The order of the low levels of CHeH⁷⁺ (line with spacings R and 2R, R = 0.8 bohr)

Two electrons move in the continuum around fixed nuclei: He, H and C lie on a line in that order, with spacings R and 2R, where R = 0.8. In atomic units Ĥ = h₁ + h₂ + 1/r₁₂, with h = −∇²/2 − 2/r_He − 1/r_H − 6/r_C. Energies omit the nuclear repulsion, 2/0.8 + 6/1.6 + 12/2.4 = 11.25. The point group is C∞v, of whose rotations about the z axis only multiples of 45° are used to sort the states. Levels are numbered 1¹Σ⁺, 2¹Σ⁺, … in each sector. How much of their order can be proved?

Bounds are rounded outwards (lower ones down, upper ones up). Gaps come from the printed numbers.

The states of h below −2.6 are counted by the eigenvalues above 1 of its Birman–Schwinger kernel. Expanding that in 1518 Sturmians, with a bound on the rest, shows that eigenvalue number 19 is at most 0.947, so there are only 18: 8×σ + 4×π + δ. Gaussian orbitals |i⟩ approximate those, and 3×π + 7×σ + δ more allow for correlation. Bounds on their residuals prove h ≥ Σ eᵢ|i⟩⟨i| − 2.6(1 − P), where P projects on all 33. These are the main ones used below, with their radius about the centre of charge, their mean inverse distance from each kind of centre (which shows where they sit) and their e:

orbital | √⟨r²⟩ | ⟨1/r_He⟩ | ⟨1/r_H⟩ | ⟨1/r_C⟩ | e
1σ | 0.765 | 0.42 | 0.63 | 6.00 | −19.463
2σ | 0.986 | 0.85 | 1.27 | 1.14 | −6.654
1π | 1.10 | 0.42 | 0.61 | 1.50 | −5.921
3σ | 1.48 | 1.69 | 1.25 | 0.83 | −5.711
4σ | 1.5 | 0.35 | 0.48 | 1.54 | −5.660
2π | 1.6 | 0.67 | 0.83 | 0.67 | −3.811
5σ | 1.6 | 1.17 | 1.18 | 0.77 | −3.749
6σ | 1.9 | 0.53 | 0.61 | 0.68 | −3.334

Without repulsion a configuration has its bare energy, the sum of its e. A state with an electron outside P is only known to lie above −19.463 − 2.6 = −22.063, a ceiling on every bound from these orbitals. Bazley's projection restores part of the repulsion: by Cauchy–Schwarz, 1/r₁₂ is at least the operator that is (Q r₁₂ Q)⁻¹ on a set Q of configurations and 0 elsewhere, so that replacement lowers every level. Here Q holds all 1089 products, and the true Ĥ in the same space gives upper bounds (17 s). Each gap is relative to the level's distance below the one-electron ion at −19.459.

level | leading configuration (uncertified) | its bare energy | lower | upper | gap
1¹Σ⁺ | (1σ)² 99% | −19.463 − 19.463 = −38.926 | −35.581 | −35.316 | 1.7%
1³Σ⁺ | 1σ 2σ 86% | −19.463 − 6.654 = −26.117 | −25.280 | −25.271 | 0.15%
2¹Σ⁺ | 1σ 2σ 80% | −19.463 − 6.654 = −26.117 | −25.247 | −25.232 | 0.26%
2³Σ⁺ | 1σ 3σ 80% | −19.463 − 5.711 = −25.174 | −24.380 | −24.367 | 0.26%
3¹Σ⁺ | 1σ 3σ 75% | −19.463 − 5.711 = −25.174 | −24.279 | −24.242 | 0.77%
1³Π | 1σ 1π 97% | −19.463 − 5.921 = −25.384 | −24.113 | −24.095 | 0.39%
1¹Π | 1σ 1π 95% | −19.463 − 5.921 = −25.384 | −24.004 | −23.965 | 0.87%
3³Σ⁺ | 1σ 4σ 93% | −19.463 − 5.660 = −25.123 | −23.929 | −23.913 | 0.36%
4¹Σ⁺ | 1σ 4σ 94% | −19.463 − 5.660 = −25.123 | −23.786 | −23.741 | 1.1%
2³Π | 1σ 2π 95% | −19.463 − 3.811 = −23.274 | −22.662 | −22.636 | 0.82%
2¹Π | 1σ 2π 93% | −19.463 − 3.811 = −23.274 | −22.645 | −22.614 | 0.98%
4³Σ⁺ | 1σ 5σ 94% | −19.463 − 3.749 = −23.212 | −22.520 | −22.477 | 1.4%
5¹Σ⁺ | 1σ 5σ 86% | −19.463 − 3.749 = −23.212 | −22.485 | −22.433 | 1.7%
5³Σ⁺ | 1σ 6σ 92% | −19.463 − 3.334 = −22.797 | −22.221 | −22.197 | 0.88%

The same calculation puts every other level at −22.182 or above, so exactly 5·1 + 2·2 + 5·3 + 2·6 = 36 states lie lower, counting each level's spin and spatial degeneracy. The proved order is 1¹Σ⁺ < 1³Σ⁺ < 2¹Σ⁺ < 2³Σ⁺ < 3¹Σ⁺ < 1³Π < 1¹Π < 3³Σ⁺ < 4¹Σ⁺ < {2³Π, 2¹Π} < {4³Σ⁺, 5¹Σ⁺} < 5³Σ⁺, with overlapping enclosures in braces. Repulsion puts 3¹Σ⁺ below 1¹Π, although 1σ 3σ starts 0.210 above 1σ 1π.

Separate Temple–Lehmann bounds with correlated Gaussians narrow 1¹Σ⁺ to [−35.3254828, −35.3254724], 1³Σ⁺ to [−25.27354, −25.27242], 2¹Σ⁺ to [−25.2379, −25.2333], 3¹Σ⁺ to [−24.2526, −24.2454], 1³Π to [−24.098080, −24.097309] and 4¹Σ⁺ to [−23.7510, −23.7453].

Where one configuration makes up at least half of both a triplet and a singlet of the same symmetry, the best of these enclosures test Hund's rule. The means are those of the pure configuration in each spin:

configuration | levels | ⟨r₁₂⟩ | ⟨1/r₁₂⟩ | singlet − triplet | lower level
1σ 2σ | 1³Σ⁺, 2¹Σ⁺ | 1.28, 1.26 | 0.997, 1.13 | [0.03452, 0.04024] | triplet
1σ 3σ | 2³Σ⁺, 3¹Σ⁺ | 1.87, 1.86 | 0.742, 0.833 | [0.1144, 0.1346] | triplet
1σ 1π | 1³Π, 1¹Π | 0.893, 0.848 | 1.36, 1.56 | [0.093309, 0.133080] | triplet
1σ 4σ | 3³Σ⁺, 4¹Σ⁺ | 0.967, 0.939 | 1.24, 1.49 | [0.1620, 0.1837] | triplet
1σ 2π | 2³Π, 2¹Π | 1.84, 1.84 | 0.655, 0.679 | [−0.009, 0.048] | undecided
1σ 5σ | 4³Σ⁺, 5¹Σ⁺ | 1.87, 1.86 | 0.722, 0.777 | [−0.008, 0.087] | undecided